Lower bounds from spin-reflection positivity for an acyclic C₁₂H₁₄ non-Kekulé diradical in the Pariser–Parr–Pople model

The molecule is C₁₂H₁₄, with the SMILES [CH2]C([CH2])=C(C(=C)C=C)C(=C)C=C. Its 12 carbons, numbered in that order, have one π orbital each, and the 11 bonds are 1–2–3, 4–5–6, 7–8, 9–10, 11–12, 2–4, 4–9, 5–7 and 9–11. The Hamiltonian is H = −t Σ hᵢⱼ + U Σ nᵢ↑nᵢ↓ + Σ Vᵢⱼ(nᵢ − 1)(nⱼ − 1), where hᵢⱼ = Σσ (c†ᵢσ cⱼσ + h.c.) hops along a bond. Here t = 2.4 eV and U = 11.13 eV. The geometry is idealized as flat, with bonds of 1.4 Å and 120° angles; 1–2–4–5, 2–4–5–6, 2–4–9–10, 4–5–7–8 and 4–9–11–12 are trans. The last sum has each pair of atoms once. At r Å apart, Vᵢⱼ is the Mataga–Nishimoto form U/(1 + Ur/14.4) rounded to 0.01 eV, which at the shortest distances gives 5.35 eV at 1.40 Å, 3.87 eV at 2.425 Å and 3.52 eV at 2.80 Å.

E(M) is the lowest energy of this finite lattice model with 12 π electrons and Sᶻ = M, that is, with total spin at least M. We certify these energies and the spin gap.

Bounds are rounded outwards (lower ones down, upper ones up), unless marked ≈. Differences and percentages come from the printed numbers, and errors marked < are rounded up.

Atoms 1, 3, 4, 6, 7, 10 and 11 form one sublattice, against five in the other, and we start from half the difference, M = 1. Exchange particles and holes for the down spins, with a sign on one sublattice. A state becomes a 792×792 matrix W, indexed by the occupations a of seven up electrons and b of seven down holes. H acts as L(W) = TW + WT + D∘W, where T is the spinless hopping, ∘ multiplies entries, and D(a, b) = ½Σᵢⱼ Vᵢⱼ(aᵢ − bᵢ)(aⱼ − bⱼ) with Vᵢᵢ = 11.13 eV. Moving one electron from atom 1 to 2 costs D = 11.13 − 5.35 = 5.78 eV. The matrix V has no eigenvalue below 4.50 eV, so the cross term −a·Vb is minus a Gram matrix.

Replacing a Hermitian W by |W| can't raise that term and changes no other, so some lowest state has W₀ ⪰ 0 (Lieb). If W ≻ 0 and L(W) ⪰ eW, then E(1) tr(W₀W) = tr(W₀L(W)) ≥ e tr(W₀W). This matrix form of Barta's bound needs only 792×792 factorizations for 627,264 amplitudes. The Hückel levels are ±5.454, ±3.883, ±3.582, ±1.872, ±1.483 and 0 (twice) eV. W = 1 has L(W) = 2T, so the lowest seven give e ≈ 2×(−16.274) = −32.548 eV. The best determinant found gives −17.41287 eV and a converged Lanczos vector −19.59272 eV. Errors below are measured from the latter, as shares of the correlation energy between the two, 2.17985 eV.

The matrix exp(−βT) is a projected spin-density-wave state, and multiplying its entries by exp(−gD), a Jastrow factor, keeps it positive (β and g are in 1/eV). With tr W² = 1 and δ = 10⁻⁷ added to the diagonal, the largest e and the Rayleigh quotient bracket E(1) (a dash is below −100):

β | g = 0 | g = 0.02 | g = 0.05 | g = 0.07 | g = 0.1
0.15 | [−23.6, −13.8] | [−24.2, −13.0] | [−25.1, −11.7] | [−25.7, −10.8] | [−26.5, −9.5]
0.3 | [−70, −17.3] | [−27.6, −17.3] | [−21.7, −16.7] | [−22.3, −16.1] | [−23.4, −14.9]
0.4 | [–, −17.5] | [−59, −17.9] | [−21.3, −17.9] | [−21.2, −17.6] | [−22.2, −16.7]
0.7 | [–, −16.7] | [–, −17.7] | [−41, −18.70] | [−25.8, −18.92] | [−21.8, −18.67]
1.5 | [–, −15.8] | [–, −17.1] | [−69, −18.5] | [−49, −19.02] | [−37, −19.17]
3 | [–, −15.5] | [–, −16.9] | [–, −18.3] | [−94, −18.91] | [−83, −19.12]

The best lower bound here, at β = 0.4 and g = 0.07, errs by 74%, and the best upper bound, at β = 1.5 and g = 0.1, by 19%. The latter state's own lower bound is worse than that of W = 1. Lanczos vectors grown from W = 1 needn't be positive, so δ is tuned for their lower bounds.

steps | least eigenvalue of W | δ | E(1) ≥ | error | E(1) ≤ | error
4 | −0.03 | 0.1 | −25.35 | 264% | −15.824 | 173%
8 | −0.01 | 0.1 | −22.26 | 122% | −18.724 | 40%
12 | −0.02 | 0.3 | −26.68 | 325% | −19.442 | 6.9%
16 | −0.005 | 0.03 | −26.72 | 327% | −19.580 | 0.58%
24 | −8×10⁻⁵ | 0.001 | −22.68 | 142% | −19.59266 | 0.0028%
32 | −7×10⁻⁶ | 3×10⁻⁵ | −20.25 | 30% | −19.59272 | <0.0005%

After 95 Lanczos steps, W's eigenvalues begin 0.840, 0.246, 0.243, 0.192 and 0.184. With δ = 10⁻⁹ it proves −19.59274 ≤ E(1) ≤ −19.59272 eV, in 9.7 s. Other sectors go the same way.

M | size of W | free electrons | E(M) ≥ | E(M) ≤ | E(M) − E(M − 1)
0 | 924 | −32.548 | −19.5928 | −19.5927 | –
1 | 792 | −32.548 | −19.5928 | −19.5927 | [−0.0001, 0.0001]
2 | 495 | −29.582 | −17.7538 | −17.7537 | [1.8389, 1.8391]
3 | 220 | −25.838 | −15.7031 | −15.7030 | [2.0506, 2.0508]
4 | 66 | −18.674 | −11.2115 | −11.2114 | [4.4915, 4.4917]
5 | 12 | −10.908 | −6.5041 | −6.5040 | [4.7073, 4.7075]
6 | 1 | 0.000 | 0.0000 | 0.0000 | [6.5040, 6.5041]

So E(1) belongs to a triplet, no state lies more than 0.0001 eV below it, and the lowest state of higher spin is 1.8389 to 1.8391 eV above it, against 2.966 eV for free electrons.